Ground-state bootstrap of coupled anharmonic modes

On the whole of ℝ⁴, with ħ = 1, H = 0.125p_x² + 0.5p_y² + 0.5p_z² + 0.5p_w² + V and
  V = −0.5x² + 0.5x⁴ + 0.5y² + y⁴ + 2z² + 0.5z⁴ + 0.5w² + 0.25w⁴ − 0.5y²w² + x²z² + 0.5y²z + 0.5y²z².
Bound the ground energy E₀ on both sides.

Bounds, including derived ones, are rounded outwards (lower ones down, upper ones up). Widths, growth factors and percentages come from the printed numbers.

The ground state is invariant under w → −w, y → −y and x → −x. The partial derivatives of V are
  V_x = 2x³ + 2xz² − x
  V_y = 4y³ + yz² − yw² + yz + y
  V_z = 2x²z + y²z + 2z³ + 0.5y² + 4z
  V_w = −y²w + w³ + w
Stationarity, ⟨[H, O]⟩ = 0, gives
  O = xp_x: ⟨p_x²⟩ = 8⟨x⁴⟩ + 8⟨x²z²⟩ − 4⟨x²⟩
  O = yp_y: ⟨p_y²⟩ = 4⟨y⁴⟩ + ⟨y²z²⟩ − ⟨y²w²⟩ + ⟨y²z⟩ + ⟨y²⟩
  O = zp_z: ⟨p_z²⟩ = 2⟨x²z²⟩ + ⟨y²z²⟩ + 2⟨z⁴⟩ + 0.5⟨y²z⟩ + 4⟨z²⟩
  O = wp_w: ⟨p_w²⟩ = −⟨y²w²⟩ + ⟨w⁴⟩ + ⟨w²⟩
  O = p_z: 2⟨x²z⟩ + ⟨y²z⟩ + 2⟨z³⟩ + 0.5⟨y²⟩ + 4⟨z⟩ = 0
So E₀ = ⟨ε⟩, with ε = 1.5x⁴ + 3x²z² + 3y⁴ + 1.5y²z² − 1.5y²w² + 1.5z⁴ + 0.75w⁴ + 1.25y²z − x² + y² + 4z² + w².

Every state has ⟨O†O⟩ ≥ 0, and the ground state also has ⟨O†[H, O]⟩ ≥ 0, as O cannot lower its energy. For O = ∂_x + W, with a polynomial W, these are ⟨P⟩ ≥ 0 and ⟨N⟩ ≥ 0, where
  P = 4xV_x + W² − W_x, N = ½V_xx − 2WV_x + 0.125W_x² + 0.5W_y² + 0.5W_z² + 0.5W_w², and likewise in the other variables, with their own ⟨p²⟩ from above as the first term of P.

From below:
  O = ∂_x + 1.1x + 0.4xz: P₁ = 8x⁴ + 8.16x²z² + 0.88x²z − 2.79x² − 0.4z − 1.1
  O = ∂_y + 1.4y: P₂ = 4y⁴ + y²z² − y²w² + y²z + 2.96y² − 1.4
  O = ∂_z + 2.4z − 0.1x² + 0.2y²: P₃ = 0.01x⁴ − 0.04x²y² + 2x²z² + 0.04y⁴ + y²z² + 2z⁴ − 0.48x²z + 1.46y²z + 9.76z² − 2.4
  O = ∂_w + 1.1w: P₄ = −y²w² + w⁴ + 2.21w² − 1.1
  ε − 0.125P₁ − 0.5P₂ − 0.5P₃ − 0.5P₄ = 0.495x⁴ + 0.02x²y² + 0.98x²z² + 0.98y⁴ + 0.5y²z² − 0.5y²w² + 0.5z⁴ + 0.25w⁴ + 0.13x²z + 0.02y²z − 0.65125x² − 0.48y² − 0.88z² − 0.105w² + 0.05z + 2.5875
This equals 2.11 + 0.175x²z² + vᵀGv, where the positive pivots of G's Gaussian elimination show that it is a sum of squares:
  v = (w², z², y², x², z, 1), G = [0.25, 0, −0.25, 0, 0, −0.0525; 0, 0.5, 0.25, 0.4025, 0, −0.466; −0.25, 0.25, 0.98, 0.01, 0.01, −0.24; 0, 0.4025, 0.01, 0.495, 0.065, −0.325625; 0, 0, 0.01, 0.065, 0.052, 0.025; −0.0525, −0.466, −0.24, −0.325625, 0.025, 0.4775], pivots ≈ 0.25, 0.50, 0.61, 0.11, 0.0098, 0.013
Hence E₀ ≥ 2.11.

From above:
  O = ∂_x + 3.6x: N₅ = −14.4x⁴ − 14.4x²z² + 10.2x² + z² + 1.12
  O = ∂_y + 2.6y: N₆ = −20.8y⁴ − 5.2y²z² + 5.2y²w² − 5.2y²z + 0.8y² + 0.5z² − 0.5w² + 0.5z + 3.88
  O = ∂_z + 2.7z: N₇ = −10.8x²z² − 5.4y²z² − 10.8z⁴ − 2.7y²z + x² + 0.5y² − 18.6z² + 5.645
  O = ∂_w + 1.6w: N₈ = 3.2y²w² − 3.2w⁴ − 0.5y² − 1.7w² + 1.78
  −ε − 0.12N₅ − 0.22N₆ − 0.18N₇ − 0.39N₈ − 0.01V_z = 0.228x⁴ + 0.672x²z² + 1.576y⁴ + 0.616y²z² − 0.892y²w² + 0.444z⁴ + 0.498w⁴ − 0.02x²z + 0.37y²z − 0.02z³ − 0.404x² − 1.076y² − 0.882z² − 0.227w² − 0.15z − 2.6983
This equals −3.37 + 0.25x²z² + vᵀGv:
  v = (w², z², y², x², z, 1), G = [0.498, 0, −0.446, 0, 0, −0.1135; 0, 0.444, 0.308, 0.211, −0.01, −0.47; −0.446, 0.308, 1.576, 0, 0.185, −0.538; 0, 0.211, 0, 0.228, −0.01, −0.202; 0, −0.01, 0.185, −0.01, 0.058, −0.075; −0.1135, −0.47, −0.538, −0.202, −0.075, 0.6717], pivots ≈ 0.50, 0.44, 0.96, 0.11, 0.014, 0.019
Hence E₀ ≤ 3.37.

Give weight 1 to x, y, z and w and weight 2 to each momentum. Both conditions, for all O up to a total weight, and stationarity, for products of two such O, form a semidefinite program in the moments. Its least and greatest ⟨H⟩ bound E₀, and its duals are checked exactly. The width between the bounds is relative to the zero-point energy, E₀ − min V ≈ 2.74.

constraints | free moments | lower | upper | width | seconds
⟨V⟩ with position moments only | 19 | −0.1251 | none | — | 0.08
weight 2, without ⟨O†[H, O]⟩ ≥ 0 | 18 | 2.23 | none | — | 0.1
weight 2 (19 operators) | 25 | 2.23 | 3.27 | 0.38 | 0.1
weight 3 (55 operators) | 81 | 2.6129 | 2.662 | 0.018 | 0.7
weight 4 (140 operators) | 188 | 2.616792 | 2.61768 | 3.2×10⁻⁴ | 9

Trial states give E₀ ≤ 2.6205 (Hartree product) and E₀ ≤ 2.616821 (15 oscillator states a variable). The bootstrap's upper bound passes the first at weight 4.

With constraints left out at weight 3, each bound's distance from the opposite end of the best interval, [2.616792, 2.616821], grows by the factor in brackets:

restriction | lower | upper
momenta appear in no product | 2.606 (×2.8) | 3.24 (×14)
⟨O†[H, O]⟩ ≥ 0 only to weight 2, stationarity kept | 2.23 (×99) | 3.27 (×14)
no O of weight 3 acts on y | 2.45 (×43) | 2.93 (×6.9)
no O of weight 3 acts on z | 2.541 (×19) | 2.73 (×2.5)
no O of weight 3 acts on w | 2.526 (×23) | 2.80 (×4.1)

The same constraints bound other means. The further columns are uncertified.

mean of | certified at weight 3 | a loose optimum at weight 2, without ⟨O†[H, O]⟩ ≥ 0 | Hartree product state
z | [−0.0231, −0.0197] | −0.026 | −0.022
x² | [0.256, 0.302] | 0.46 | 0.28
y² | [0.255, 0.268] | 0.35 | 0.26
z² | [0.2033, 0.2064] | 0.21 | 0.20
w² | [0.368, 0.382] | 0.47 | 0.38
x²z² | [0.049, 0.061] | 0.00032 | 0.057
z²w² | [0.0750, 0.0837] | 0.065 | 0.077
y²w² | [0.099, 0.116] | 0.17 | 0.099
x⁴ | [0.196, 0.224] | 0.30 | 0.20

The variance of x is at least 0.256, so the dipole sum rule makes its polarizability at least 16 × 0.256² ≥ 1.048. A Gaussian with variances 0.26, 0.25, 0.2 and 0.37, centred at (0, 0, −0.02, 0), gives E₀ ≤ 2.6441, above the best upper bound by 1.0% of the zero-point energy. The harmonic approximation min V + ½Σω, with min V ≈ −0.125 and ω ≈ 0.71, 1, 1, 2.24, gives 2.35, which is provably too low.